The magnetization curve of the spin-(½, 3/2, ½, ½) Heisenberg chain with bond pattern J, J, J′, J′

Each cell n ∈ ℤ has spins aₙ, bₙ, cₙ and dₙ of lengths ½, 3/2, ½ and ½ (ħ = 1), and

H = H₀ − h Sᶻ_total, with H₀ = Σₙ [aₙ·bₙ + bₙ·cₙ − 0.5 (cₙ·dₙ + dₙ·aₙ₊₁)].

Bound M, the ground state's Sᶻ per cell, for h ≥ 0.

Bounds on energies, M and h are rounded outwards (lower ones down, upper ones up). Widths come from the printed bounds.

Let e(h) be the ground-state energy per cell. At h = 1.2, the translates of

K = a₂·b₂ + b₂·c₂ − 0.25 c₁·d₁ − 0.25 c₂·d₂ − 0.25 d₁·a₂ − 0.25 d₂·a₃ − 1.25 aᶻ₂ + 0.05 aᶻ₃ − 1.2 bᶻ₂ − 1.2 cᶻ₂ − 0.6 dᶻ₁ − 0.6 dᶻ₂

add up to H. The lowest sectors of K begin at −3.628 for total Sᶻ = ½ (56 states), −3.725 for 3/2 (42), −3.7745 for 5/2 (22) and −3.567 for 7/2 (7). So e(1.2) ≥ −3.775.

Below, L ≤ e comes in the same way from clusters of up to ten spins, with optimized weights. These are separate certificates, which are not printed, and L(1.2) = −3.68152 improves on the bound from K. A matrix-product state with ⟨H₀⟩ ≤ ε and magnetization m (both rounded safely) gives e ≤ U = ε − hm, rounded up. Reversing all spins shows that M ≥ 0 for h > 0. A ground state at h is a trial state at h′, so (h′ − h)M ≤ U(h) − L(h′), and the best h′ on each side gives the last column. A cluster certificate proves M = 3 for h > 2.381.

h | ε | m | U | L | proved M
0 | −2.6667 | 0 | −2.6667 | −2.6741 | within ±0.23
0.2 | −2.6136 | 0.4655 | −2.7067 | −2.712 | 0.16 to 0.88
0.4 | −2.48121 | 1 | −2.88121 | −2.88147 | 0.84 to 1.01
0.6 | −2.48121 | 1 | −3.08121 | −3.08135 | 0.9987 to 1.0005
0.8 | −2.48121 | 1 | −3.28121 | −3.28134 | 0.9993 to 1.0008
1 | −2.48121 | 1 | −3.48121 | −3.48138 | 0.9996 to 1.0016
1.2 | −2.48121 | 1 | −3.68121 | −3.68152 | 0.99 to 1.20
1.4 | −1.11892 | 2 | −3.91892 | −3.91927 | 1.18 to 2.01
1.6 | −1.11892 | 2 | −4.31892 | −4.31898 | 1.9982 to 2.0001
1.8 | −1.11892 | 2 | −4.71892 | −4.71895 | 1.99970 to 2.00010
2 | −1.11892 | 2 | −5.11892 | −5.11894 | 1.99985 to 2.00025
2.2 | −1.11892 | 2 | −5.51892 | −5.51897 | 1.99 to 2.16
2.4 | 1.25 | 3 | −5.95 | −5.95 | 3

The trial energy −2.48121 − h exceeds L(0.4) by at most 0.00026 and L(1.2) by at most 0.00031, so 1 − 0.00026/(h − 0.4) ≤ M ≤ 1 + 0.00031/(1.2 − h) in between. For 0.6 ≤ h ≤ 1, this keeps M within 0.9987 to 1.0016, where 1 is 1/3 of saturation. The trial state at h = 0.4 has, averaged over n, ⟨aᶻₙ⟩ = −0.074, ⟨bᶻₙ⟩ = 0.672, ⟨cᶻₙ⟩ = −0.074, ⟨dᶻₙ⟩ = 0.476, ⟨aₙ·bₙ⟩ = −1.221, ⟨bₙ·cₙ⟩ = −1.221, ⟨cₙ·dₙ⟩ = 0.038 and ⟨dₙ·aₙ₊₁⟩ = 0.038.

The trial energy −1.11892 − 2h exceeds L(1.4) by at most 0.00035 and L(2.2) by at most 0.00005, so 2 − 0.00035/(h − 1.4) ≤ M ≤ 2 + 0.00005/(2.2 − h) in between. For 1.6 ≤ h ≤ 2, this keeps M within 1.9982 to 2.0003, where 2 is 2/3 of saturation. The trial state at h = 1.4 has, averaged over n, ⟨aᶻₙ⟩ = 0.224, ⟨bᶻₙ⟩ = 1.058, ⟨cᶻₙ⟩ = 0.224, ⟨dᶻₙ⟩ = 0.495, ⟨aₙ·bₙ⟩ = −0.491, ⟨bₙ·cₙ⟩ = −0.491, ⟨cₙ·dₙ⟩ = 0.136 and ⟨dₙ·aₙ₊₁⟩ = 0.136.

At h = 0.8, the rows 0.4 and 1.2 give (−2.88147 + 3.28121)/0.4 ≤ M ≤ (−3.28121 + 3.68152)/0.4. That interval depends on the cluster (a run of sites in the order a₁, b₁, c₁, d₁, a₂, …) as follows.

best of up to three clusters of each length, by the sum of both L | L(0.4) | L(1.2) | M(0.8) | width, as a part of saturation | time
d₁…d₂ | −2.8854 | −3.702 | 0.989 to 1.052 | 2.1% | 0.03 s
c₁…d₂ | −2.8827 | −3.6845 | 0.996 to 1.009 | 0.43% | 0.06 s
b₁…d₂ | −2.88209 | −3.6838 | 0.9978 to 1.0065 | 0.29% | 0.2 s
a₁…d₂ | −2.88205 | −3.68165 | 0.9979 to 1.0011 | 0.11% | 0.5 s
d₁…d₃ | −2.88147 | −3.68156 | 0.9993 to 1.0009 | 0.053% | 0.5 s
first table (up to 10 spins) | −2.88147 | −3.68152 | 0.9993 to 1.0008 | 0.050% | 2 s

The rounded table can't prove an exactly flat plateau, but it limits how wide one can be. A state of magnetization M has ⟨H₀⟩ ≥ L + hM for every row of the first table. To be a ground state it must lie at or below every trial energy, which is possible only between the fields listed here for chosen values of M.

M | ⟨H₀⟩ ≥ | lowest h | highest h
0 | −2.6741 | 0 | (−2.6136 + 2.6741)/0.4655 ≤ 0.13
1 | −2.48134 | (−2.48134 + 2.6136)/(1 − 0.4655) ≥ 0.24 | (−1.11892 + 2.48134)/(2 − 1) ≤ 1.37
2 | −1.11894 | (−1.11894 + 2.48121)/(2 − 1) ≥ 1.36 | (1.25 + 1.11894)/(3 − 2) ≤ 2.37